A particle in a polyiamond of 37 triangles

·· ·· ·· ·· ▲A ·· ·· ·· ·· ▼B ▲C ·· ▲D
▼E ▲F ▼G ▲H ▼I ▲J ·· ▲K ·· ▲L ▼M ▲N ▼O
▲P ▼Q ▲R ▼S ▲T ▼U ▲V ▼W ▲X ▼Y ▲Z ▼a ··
·· ▲b ▼c ·· ▼d ▲e ▼f ▲g ▼h ▲i ▼j ·· ··
·· ·· ·· ·· ·· ·· ·· ▼k ·· ·· ·· ·· ··

These equilateral triangles of side 1 are joined along their common edges. Bound the lowest eigenvalue λ₁ of the continuum −∇² with hard walls. Where is the particle?

Bounds are rounded outwards (lower ones down, upper ones up), and the tabulated levels μ are rounded down. Gaps come from the printed bounds.

The area is 37√3/4, so Faber–Krahn gives λ₁ ≥ 1.134. Along the three lattice directions, chord lengths ℓ are at most (4, 4, 4) in g; (6, 4, 3) in R, S, V, X and a; (4, 4, 3) in I, f, h and i. Each chord costs at least π²/ℓ², |∇ψ|² is 2/3 of the three squared derivatives' sum, and no triangle, listed or not, has a smaller Σ1/ℓ² than the first, so λ₁ ≥ (2π²/3)(1/16 + 1/16 + 1/16) ≥ 1.233.

Crouzeix–Raviart functions are linear on each triangle and match only at edge midpoints. Their lowest level μ obeys μu = 16u − 4s, where s sums u over the other edges of an edge's two triangles. By Collatz–Wielandt, the largest s/u for any positive u on the 42 inner edges bounds μ from below:

edge | u | s | s/u ≤
AI | 26 | 49 + 39 = 88 | 3.385
BC | 4 | 13 | 3.250
CM | 13 | 4 + 21 + 19 = 44 | 3.385
DO | 4 | 12 | 3.000
EF | 16 | 25 + 30 = 55 | 3.438
FG | 25 | 16 + 30 + 40 = 86 | 3.440
FQ | 30 | 16 + 25 + 21 + 42 = 104 | 3.467
GH | 40 | 25 + 49 + 65 = 139 | 3.475
HI | 49 | 26 + 40 + 65 + 39 = 170 | 3.470
HS | 65 | 40 + 49 + 62 + 75 = 226 | 3.477
IJ | 39 | 26 + 49 + 61 = 136 | 3.488
JU | 61 | 39 + 81 + 93 = 213 | 3.492
KW | 51 | 92 + 85 = 177 | 3.471
LM | 21 | 13 + 41 + 19 = 73 | 3.477
LY | 41 | 21 + 73 + 49 = 143 | 3.488
MN | 19 | 13 + 21 + 12 + 17 = 63 | 3.316
NO | 12 | 4 + 19 + 17 = 40 | 3.334
Na | 17 | 19 + 12 + 28 = 59 | 3.471
PQ | 21 | 30 + 42 = 72 | 3.429
QR | 42 | 30 + 21 + 62 + 33 = 146 | 3.477
RS | 62 | 65 + 42 + 33 + 75 = 215 | 3.468
Rc | 33 | 42 + 62 + 10 = 114 | 3.455
ST | 75 | 65 + 62 + 81 + 54 = 262 | 3.494
TU | 81 | 61 + 75 + 54 + 93 = 283 | 3.494
Td | 54 | 75 + 81 + 32 = 188 | 3.482
UV | 93 | 61 + 81 + 92 + 91 = 325 | 3.495
VW | 92 | 51 + 93 + 91 + 85 = 320 | 3.479
Vf | 91 | 93 + 92 + 57 + 75 = 317 | 3.484
WX | 85 | 51 + 92 + 73 + 80 = 296 | 3.483
XY | 73 | 41 + 85 + 80 + 49 = 255 | 3.494
Xh | 80 | 85 + 73 + 71 + 50 = 279 | 3.488
YZ | 49 | 41 + 73 + 28 + 29 = 171 | 3.490
Za | 28 | 17 + 49 + 29 = 95 | 3.393
Zj | 29 | 49 + 28 + 23 = 100 | 3.449
bc | 10 | 33 | 3.300
de | 32 | 54 + 57 = 111 | 3.469
ef | 57 | 91 + 32 + 75 = 198 | 3.474
fg | 75 | 91 + 57 + 71 + 42 = 261 | 3.480
gh | 71 | 80 + 75 + 42 + 50 = 247 | 3.479
gk | 42 | 75 + 71 = 146 | 3.477
hi | 50 | 80 + 71 + 23 = 174 | 3.480
ij | 23 | 29 + 50 = 79 | 3.435

So μ ≥ 16 − 4×325/93 = 188/93, from UV. Liu's bound 1/λ₁ ≤ 1/μ + (0.1893h)² allows for what such functions miss on triangles of side h. With h = 1 it gives λ₁ ≥ 1.884. From above, take a continuous piecewise linear ψ with these values on the lattice with h = 1/2, where dots lie on the wall:

                     ·               ·   ·   ·       ·
                   ·   ·               ·   0   ·   ·   ·
 ·   ·   ·   ·   ·   4   ·       ·       ·   2   ·   0   ·
   ·   2   5   7  10   8   ·   ·   ·   ·   4   4   2   ·
     ·   5   9  13  15  11   ·   6   ·   7   7   4   ·
   ·   2   6   9  13  17  16  15  14  13  11   6   ·
 ·   ·   ·   3   ·  11  17  19  19  17  13   7   ·
       ·   1   ·   ·   8  12  14  13  10   6   ·
     ·   ·   ·       ·   ·   ·   6   ·   ·   ·
                               ·   ·
                                 ·

With Σψ² = 5045 and Σψψ′ = 12361 over neighbouring pairs, λ₁ ≤ 32(15135 − 12361)/(15135 + 12361) ≤ 3.229. On finer meshes, the same two methods give:

h | edges | μ | lower | upper | gap/upper | time
1/2 | 195 | 2.494 | 2.439 | 3.219 | 24% | 10 ms
1/4 | 834 | 2.669 | 2.653 | 2.939 | 9.7% | 30 ms
1/8 | 3444 | 2.7404 | 2.736 | 2.847 | 3.9% | 70 ms
1/16 | 13992 | 2.7695 | 2.768 | 2.813 | 1.6% | 0.7 s (also bounding λ₂ to λ₅)

Given λ₂ ≥ 3.52 from the last mesh, Lehmann–Goerisch with 4077 quartic functions narrows this to 2.78997 ≤ λ₁ ≤ 2.79046.

From the largest down, the probabilities in the best trial state, and in brackets those of the Crouzeix–Raviart eigenvector at h = 1 (both uncertified), are V 11.5% (11.7%), f 9.1% (7.9%), U 9.0% (8.7%), X 8.5% (8.6%), T 7.9% (6.8%), h 7.1% (6.3%), W 6.4% (8.3%), S 5.7% (6.0%), g 5.1% (5.7%), H 4.1% (3.5%), Y 3.9% (4.2%), e 2.5% (1.9%) and the other 25 together 19.2% (20.4%).